¹²⁶Sn in the d5/2–g7/2–s1/2–d3/2–h11/2 shell model with a surface delta force

¹²⁶Sn is modelled as 26 neutrons outside an inert ¹⁰⁰Sn core, in the finite basis of the orbits 1d5/2, 0g7/2, 2s1/2, 1d3/2 and 0h11/2 at ε = 0, 0.2, 2.4, 2.6 and 3 MeV. They interact only through the surface delta force −4πA δ(Ω₁₂), with all radial integrals set to 1 and A = 0.15 MeV. Bound the ground-state energy E, the lowest of 61,760 levels.

Bounds are rounded outwards (lower ones down, upper ones up). Gaps come from the printed numbers.

Some diagonal elements of the interaction V, in MeV:
s1/2–s1/2, J = 0: −0.15
s1/2–d3/2, J = 1, 2: 0, −0.12
s1/2–h11/2, J = 5, 6: −0.16, 0
d3/2–d3/2, J = 0, 2: −0.30, −0.06
d3/2–h11/2, J = 4…7: 0, −0.06, 0, −0.19
h11/2–h11/2, J = 0, 2, 4, 6, 8, 10: −0.90, −0.22, −0.12, −0.07, −0.05, −0.03
Between J = 0 pairs in d5/2, g7/2, s1/2, d3/2, h11/2, V ≈ [−0.45, −0.52, −0.26, −0.37, −0.64; −0.52, −0.60, −0.30, −0.42, −0.73; −0.26, −0.30, −0.15, −0.21, −0.37; −0.37, −0.42, −0.21, −0.30, −0.52; −0.64, −0.73, −0.37, −0.52, −0.90].

Average over all determinants of (d5/2)⁶ (g7/2)⁸ (s1/2)² (d3/2)⁴ (h11/2)⁶. Pair counts times means of the unrounded V are 15·(−0.0900) for d5/2–d5/2, 48·(−0.0750) for d5/2–g7/2, 12·(−0.0750) for d5/2–s1/2, 24·(−0.0750) for d5/2–d3/2, 36·(−0.0750) for d5/2–h11/2, 28·(−0.0857) for g7/2–g7/2, 16·(−0.0750) for g7/2–s1/2, 32·(−0.0750) for g7/2–d3/2, 48·(−0.0750) for g7/2–h11/2, 1·(−0.1500) for s1/2–s1/2, 8·(−0.0750) for s1/2–d3/2, 12·(−0.0750) for s1/2–h11/2, 6·(−0.1000) for d3/2–d3/2, 24·(−0.0750) for d3/2–h11/2 and 15·(−0.0818) for h11/2–h11/2. With Σε = 34.8, this centroid gives E ≤ 9.58.

H is the sum over 325 pairs of V + (ε₁ + ε₂)/25, whose lowest eigenvalues are at least −2.274 (J = 0⁺), −1.104 (J = 2⁺), −0.614 (J = 4⁺) and −0.300 (J = 3⁻). So E ≥ 325·(−2.274) ≥ −739.05.

Minimizing ⟨H⟩ over two-body density matrices that obey necessary conditions gives a lower bound. Coupled to good angular momentum, the matrix has 160 entries. D, Q and G require ⟨O†O⟩ ≥ 0 for O = aa, a†a† and a†a, and T1 and T2 require ⟨O†O + OO†⟩ ≥ 0 for a†a†a† and a†a†a, in blocks labelled by the rank and parity of O. Where a row's optimum clearly violates a block not yet imposed, one is named.
conditions | blocks, largest size | E ≥ | gap | violated eigenvalue | time
D | 17, 9 | −738.732 | 26964% | G(1⁺): −22 | 40 ms
DQ | 34, 9 | −18.809 | 927% | G(1⁺): −1.1 | 80 ms
DG | 37, 14 | 6.331 | 18% | Q(0⁺): −0.36 | 0.2 s
DQG | 54, 14 | 6.752 | 2.3% | T2(5/2⁻): −0.040 | 0.2 s
+T1 | 81, 37 | 6.752 | 2.3% | T2(5/2⁻): −0.040 | 1 s
+T2 | 112, 118 | 6.798 | 0.61% | – | 18 s
From above, Hartree–Fock (0.6 s) gives 9.178, seniority 0 (29 states, 40 ms) gives 6.826 and diagonalization in the better parity sector (31,124 states, 9 s) gives 6.815. So 6.798 ≤ E ≤ 6.815 MeV, with the lower bound from the +T2 row, whose own certificate isn't printed. Gaps to that upper bound are shares of 2.765 MeV, the trial state's gain below the centroid.

In the trial state, the DQG certificate's squares make up its gap of 0.063 MeV (Q 76%, G 24%). Of its 20 G blocks, these matter most. Listed, from unrounded values, are the lowest eigenvalue at the DQ optimum, the MeV lost if the block is dropped, its squares' value in the trial state, and the main transitions in its leading square.
block | eigenvalue | loss | value | transitions
(1⁺) | −1.06 | 0.31 | <0.001 | 32% g7/2→d5/2, 28% d5/2→g7/2, 15% d5/2→d5/2
(3⁺) | −1.06 | 0.098 | 0.002 | 23% s1/2→g7/2, 16% g7/2→g7/2, 15% g7/2→d5/2
(7⁺) | −1.06 | 0.021 | <0.001 | 97% h11/2→h11/2
(2⁻) | −0.66 | 0.020 | 0.001 | 96% h11/2→g7/2
(3⁻) | −0.66 | 0.019 | 0.002 | 71% h11/2→d5/2, 25% h11/2→g7/2
(4⁻) | −0.98 | 0.016 | 0.002 | 36% h11/2→d3/2, 26% h11/2→g7/2, 21% h11/2→d5/2
(5⁺) | −1.06 | 0.015 | 0.002 | 32% d3/2→g7/2, 28% g7/2→g7/2, 15% g7/2→d5/2
(6⁻) | −0.98 | 0.013 | 0.002 | 33% h11/2→d5/2, 29% h11/2→s1/2, 12% h11/2→g7/2

The orbits' occupations (uncertified), and the number of pairs in the fullest J = 0 state, with I the total spin:
optimum | d5/2 | g7/2 | s1/2 | d3/2 | h11/2 | pairs | ⟨I²⟩
DQ | 5.38 | 7.14 | 1.58 | 3.09 | 8.81 | 15.57 | −546.8
DQG | 5.92 | 7.87 | 1.76 | 3.32 | 7.13 | 2.61 | 0.006
+T1 | 5.92 | 7.87 | 1.76 | 3.32 | 7.13 | 2.61 | 0.006
+T2 | 5.92 | 7.88 | 1.75 | 3.29 | 7.16 | 2.63 | 0.1
Hartree–Fock | 6.00 | 8.00 | 2.00 | 4.00 | 6.00 | 1.00 | 27.0
seniority 0 | 5.92 | 7.88 | 1.74 | 3.26 | 7.20 | 2.65 | 0
diagonalization | 5.92 | 7.88 | 1.74 | 3.28 | 7.18 | 2.64 | 0.0

With ⟨H⟩ ≤ 6.82 added, the last rung proves that the lowest state has, on average, 5.86 to 5.96 nucleons in d5/2, 7.81 to 7.93 in g7/2, 1.60 to 1.87 in s1/2, 3.05 to 3.51 in d3/2 and 6.89 to 7.45 in h11/2. So d3/2 holds at least 0.49 fewer than the 4 of simple filling.